Pairing of 14 active spin-½ fermions in an evenly spaced ladder of 6-fold levels: quasi-spin bounds

The model keeps three levels at ε = 0, 1, 2 (in model units), with room for Ω = 3, 3, 3 time-reversed pairs. All 14 spin-½ fermions are paired (seniority 0). With p_j pairs in level j, and S₊ = Σ S_j₊ creating a pair in any state,
H = 2 p₂ + 4 p₃ − G S₊S₋, G = 0.1.
Bound the lowest energy E in this sector.

Bounds are rounded outwards (lower ones down, upper ones up), and the terms that go into them to the safe side. Gaps come from the printed numbers, unless stated otherwise.

The levels are quasi-spins 3/2, 3/2, 3/2, with S_j₊S_j₋ = p_j(Ω_j − p_j + 1). The Fermi sea p = (3, 3, 1) gives E ≤ 10 − 0.1·(3·1 + 3·1 + 1·3) = 9.1. The total quasi-spin is ≤ 9/2, so its Casimir gives S₊S₋ ≤ 7·3 = 21 and E ≥ 10 − 0.1·21 = 7.9. The state φ that attains 21 fills each level to 7/9, and has energy (7/9)·18 − 2.1 ≤ 11.9000.

Schur complement. The state φ draws 7 of 9 places without replacement, so its energy variance is (7·2/8)·[60/9 − (18/9)²] ≤ 4.66667. Orthogonal to φ the quasi-spin is ≤ 7/2, so S₊S₋ ≤ 6·2 and H ≥ 10 − 0.1·12 = 8.8. The lower root of (11.9 − E)(8.8 − E) = 4.66667 gives E ≥ 7.6912.

Pair vibrations (RPA). Close the lowest two levels, with six pairs and energy 6. Let b = S_j₋/√Ω_j above and S_j₊/√Ω_j below. Then b†b is at most the number of excitations and [b, b†] ≤ 1, so Bogoliubov's sum of squares for true bosons, if stable, still bounds H from below. The modes solve
3/z + 3/(z − 2) + 3/(4 − z) = 1/0.1.
At z = 3.58757 the left side is at most 0.83623 + 1.88969 + 7.27397 < 1/0.1, so this chemical potential is stable, and the roots below that are ≤ 0.2744 and 2.43803. Their shifts from the closed levels give the zero-point energy, and the extra pair counts at the chemical potential, so E ≥ 6 + 3.58757 − (0.2744 − 0) − (2.43803 − 2) ≥ 8.8751.

Barta. No off-diagonal element of H is positive, so E is at least the least local energy Hψ/ψ of any ψ > 0. With the amplitude Π x_j^p_j on each placement of the 7 pairs, Hψ/ψ = Σ 2ε_j p_j − G[7 + (Σ p_j/x_j)(Σ (Ω_j − p_j) x_j)]. For x = 1, 0.5426, 0.08523, the five lowest of the 6 fillings p and the highest are
(1, 3, 3): 18 − 0.1·(7 + 41.72781·2) ≥ 8.9544
(3, 3, 1): 10 − 0.1·(7 + 20.2619·0.17046) ≥ 8.9546
(3, 1, 3): 14 − 0.1·(7 + 40.04186·1.0852) ≥ 8.9546
(2, 2, 3): 16 − 0.1·(7 + 40.88484·1.5426) ≥ 8.9931
(3, 2, 2): 12 − 0.1·(7 + 30.15188·0.62783) ≥ 9.4069
(2, 3, 2): 14 − 0.1·(7 + 30.99486·1.08523) ≥ 9.9363
So E ≥ 8.9544.

Cauchy–Schwarz. Here the hole ordering S₊S₋ = S₋S₊ + 5 does better. With weights w = 0.07269, 0.14103, 0.78628 of sum 1, S₋S₊ ≤ Σ S_j₋S_j₊/w_j, so H ≥ Σ f_j(p_j) − 0.5 with convex f_j:
f₁ = −(0.1/0.07269)(p + 1)(3 − p), increments −1.3757, 1.3757, 4.1271
f₂ = 2 p − (0.1/0.14103)(p + 1)(3 − p), increments 1.2909, 2.7091, 4.1272
f₃ = 4 p − (0.1/0.78628)(p + 1)(3 − p), increments 3.8728, 4.1272, 4.3815
The 7 smallest increments end at 4.1272 (next: 4.1272) and give p = (3, 2, 2), so E ≥ 0 + 1.87279 + 7.61845 − 0.5 ≥ 8.99124.

The projected BCS state (S₁₊ + 0.52 S₂₊ + 0.062 S₃₊)⁷|0⟩/7! has a squared norm of about 0.000240, the t⁷ coefficient of (1 + t)³ (1 + 0.2704 t)³ (1 + 0.003844 t)³. It has ⟨p⟩ ≈ 2.99, 2.96, 1.05 and, from unrounded values, Σ 2ε_j⟨p_j⟩ ≤ 10.126436 and ⟨S₊S₋⟩ ≥ 11.337878, so E ≤ 10.126436 − 0.1·11.337878 ≤ 8.99265. Barta's least and greatest local energies Hψ/ψ for a converged ψ > 0 (6 components, 10 ms) give 8.99243 ≤ E ≤ 8.99244, with ⟨p⟩ ≈ 2.99, 2.96, 1.05. That upper bound is a gain of 0.10756 on the sea, of which this projected state misses 0.20%.

The column G = 0.1 gives the gap from each lower bound above to 8.99244, as a share of that gain. The other two use their own gains, and retuned, unrounded bounds.
method | G = 0.025 | G = 0.1 | G = 0.4 | time
Casimir | 4994% | 1016% | 138% | <1 ms
Schur | 17835% | 1210% | 57% | <1 ms
bosons | 57% | 109% | 46% | 10 ms
Barta | 47% | 35% | 6.3% | 20 ms
Cauchy–Schwarz | 0.043% | 1.1% | 30% | 40 ms